A particle in a floor plan of 16 rectangles

· A B · C ·
· D E F G H
I J K L M ·
N O · P · ·

The columns are 1, 1, 3, 3, 1 and 3 wide, and the rows, from the top, 1, 4, 2 and 3 high. Bound the lowest eigenvalue λ of the continuum −∇² in the lettered region, with ψ = 0 on its walls. Which shared edges matter most to the lower bound?

Bounds are rounded outwards (lower ones down, upper ones up). Gaps and losses come from the printed bounds.

Enlarging the region lowers λ, so the enclosing 12×10 box gives λ ≥ π²(1/144 + 1/100) ≥ 0.1672. Rounding it into a disc of the same area 82 also lowers it (Faber–Krahn), so λ ≥ 2.4048²π/82 ≥ 0.2215. Along a wall-to-wall chord of length ℓ, the kinetic energy is at least π²/ℓ² per unit probability. Summed over the axis-parallel chords through a point, 1/ℓ² is 1/121 + 1/100 = 221/12100 in D; 1/121 + 1/81 = 202/9801 in F; 1/100 + 1/81 = 181/8100 in J; 1/81 + 1/81 = 2/81 in L; 1/121 + 1/49 = 170/5929 in E and G; 1/81 + 1/49 = 130/3969 in K and M; and no less in A, B, C, H, I, N, O and P. So λ ≥ 221π²/12100 ≥ 0.1802.

The inscribed 8×6 rectangle DEFGJKLM gives λ ≤ 25π²/576 ≤ 0.4284. A better trial state mixes the normalized ground states of four rectangles, each extended by zero: u₁ on DEFGJKLM (8×6, level 0.4284), u₂ on DEFGH (11×4, level 0.6985), u₃ on ABDEJK (4×7, level 0.8183) and u₄ on FLP (3×9, level 1.219). Where they overlap, (∫uᵢuⱼ, ∫∇uᵢ·∇uⱼ) is (0.705, 0.252) for u₁u₂; (0.578, 0.206) for u₁u₃; (0.508, 0.141) for u₁u₄; (0.349, 0.0990) for u₂u₃; (0.340, 0.0693) for u₂u₄. These are rounded to the safe side, and ψ = 10u₁ + 2u₂ + u₃ + u₄ has ∫ψ² ≥ 158.676 and ∫|∇ψ|² ≤ 65.3645, so λ ≤ 0.4120.

Hersch's method gives each shared edge its own number p, and adds p∫ψ² over that edge to the energy on one side and −p∫ψ² on the other, which changes nothing in total. Each rectangle then separates into intervals with these Robin coefficients at their ends (∞ at walls), and λ is at least the lowest rectangle's level. The table gives each interval's two coefficients and its ground state, with rounded constants and coordinates measured within the rectangle, and adds up the exact levels, each rounded down.

rectangle | x ends: ground state | y ends: ground state | level ≥
A | (∞, −1.23): sinh(0.850x) | (−0.62, ∞): sin(1.03(1−y)) | −0.723 + 1.057 = 0.334
B | (1.23, ∞): sin(0.846(3−x)) | (−1.12, ∞): sinh(0.607(1−y)) | 0.716 − 0.369 = 0.347
C | (∞, ∞): sin(πx) | (−3.1, ∞): sinh(3.09(1−y)) | 9.869 − 9.531 = 0.338
D | (∞, −0.92): sin(0.486x) | (0.07, 0.62): sin(0.325(4−y) + 0.48) | 0.236 + 0.105 = 0.341
E | (0.92, 0): cos(0.390(3−x)) | (0.23, 1.12): sin(0.426(4−y) + 0.36) | 0.152 + 0.181 = 0.333
F | (0, 0.34): cos(0.289x) | (0.23, ∞): sin(0.500(4−y)) | 0.083 + 0.250 = 0.333
G | (−0.34, 0.57): sin(0.183(1−x) + 0.31) | (0.56, 3.1): sin(0.548(4−y) + 0.17) | 0.033 + 0.300 = 0.333
H | (−0.57, ∞): sinh(0.522(3−x)) | (∞, ∞): sin(πy/4) | −0.273 + 0.616 = 0.343
I | (∞, −1.32): sinh(1.01x) | (1.13, ∞): sin(1.17(2−y)) | −1.024 + 1.367 = 0.343
J | (1.32, −0.56): sin(0.129x + 0.097) | (1.69, −0.07): sin(0.563y + 0.32) | 0.016 + 0.316 = 0.332
K | (0.56, −0.25): sinh(0.168x + 0.31) | (∞, −0.23): sin(0.603y) | −0.029 + 0.363 = 0.334
L | (0.25, 0.85): sin(0.501(3−x) + 0.53) | (0.88, −0.23): sin(0.291y + 0.32) | 0.250 + 0.084 = 0.334
M | (−0.85, ∞): sin(0.661(1−x)) | (∞, −0.56): sinh(0.304y) | 0.436 − 0.093 = 0.343
N | (∞, −0.39): sin(1.27x) | (∞, −1.13): sinh(1.13y) | 1.622 − 1.272 = 0.350
O | (0.39, ∞): sin(1.79(1−x)) | (∞, −1.69): sinh(1.69y) | 3.189 − 2.856 = 0.333
P | (∞, ∞): sin(πx/3) | (∞, −0.88): sinh(0.871y) | 1.096 − 0.758 = 0.338

Hence λ ≥ 0.332, set by J. Subdividing tightens this. Each row below uses the optimal p on its grid for the lower bound, and Rayleigh–Ritz with piecewise biquadratic functions for the upper one. Graded parts grow as 1:3:5:… from both ends.

parts per side | numbers p | functions | lower | upper | gap/upper | time
1 | 20 | 41 | 0.334 | 0.364 | 8.2% | 8 ms
2 equal | 104 | 209 | 0.341 | 0.359 | 5.0% | 20 ms
4 equal | 464 | 929 | 0.3485 | 0.3569 | 2.4% | 50 ms
8 equal | 1952 | 3905 | 0.3523 | 0.3562 | 1.1% | 0.2 s
8 graded | 1952 | 3905 | 0.3540 | 0.3558 | 0.51% | 0.2 s
16 graded | 8000 | 16001 | 0.35521 | 0.35573 | 0.15% | 0.9 s

The certificate's 0.332 closes 82% of the gap between Faber–Krahn's 0.2215 and the upper bound 0.35573.

The undivided rectangles give 0.3345 with optimal p. Here one edge at a time is held at p = 0, a plain Neumann cut, and the others are re-optimized.

edge | size of its best p | λ ≥ | loss
D–E | 0.92 | 0.2677 | 0.0668
B–E | 1.12 | 0.2809 | 0.0536
L–P | 0.88 | 0.2879 | 0.0466
G–H | 0.58 | 0.2991 | 0.0354
F–G | 0.34 | 0.3006 | 0.0339
F–L | 0.23 | 0.3031 | 0.0314
L–M | 0.86 | 0.3051 | 0.0294
E–K | 0.23 | 0.3155 | 0.0190
C–G | 3.10 | 0.3221 | 0.0124
K–L | 0.25 | 0.3247 | 0.0098
G–M | 0.56 | 0.3286 | 0.0059
J–K | 0.56 | 0.3293 | 0.0052
I–J | 1.32 | 0.3304 | 0.0041
A–B | 1.23 | 0.3326 | 0.0019

No other edge costs more than the last row. The largest p, 3.10 at C–G, isn't the most needed: its two rectangles hold 4.0% of the best trial state, and those of D–E hold 34%.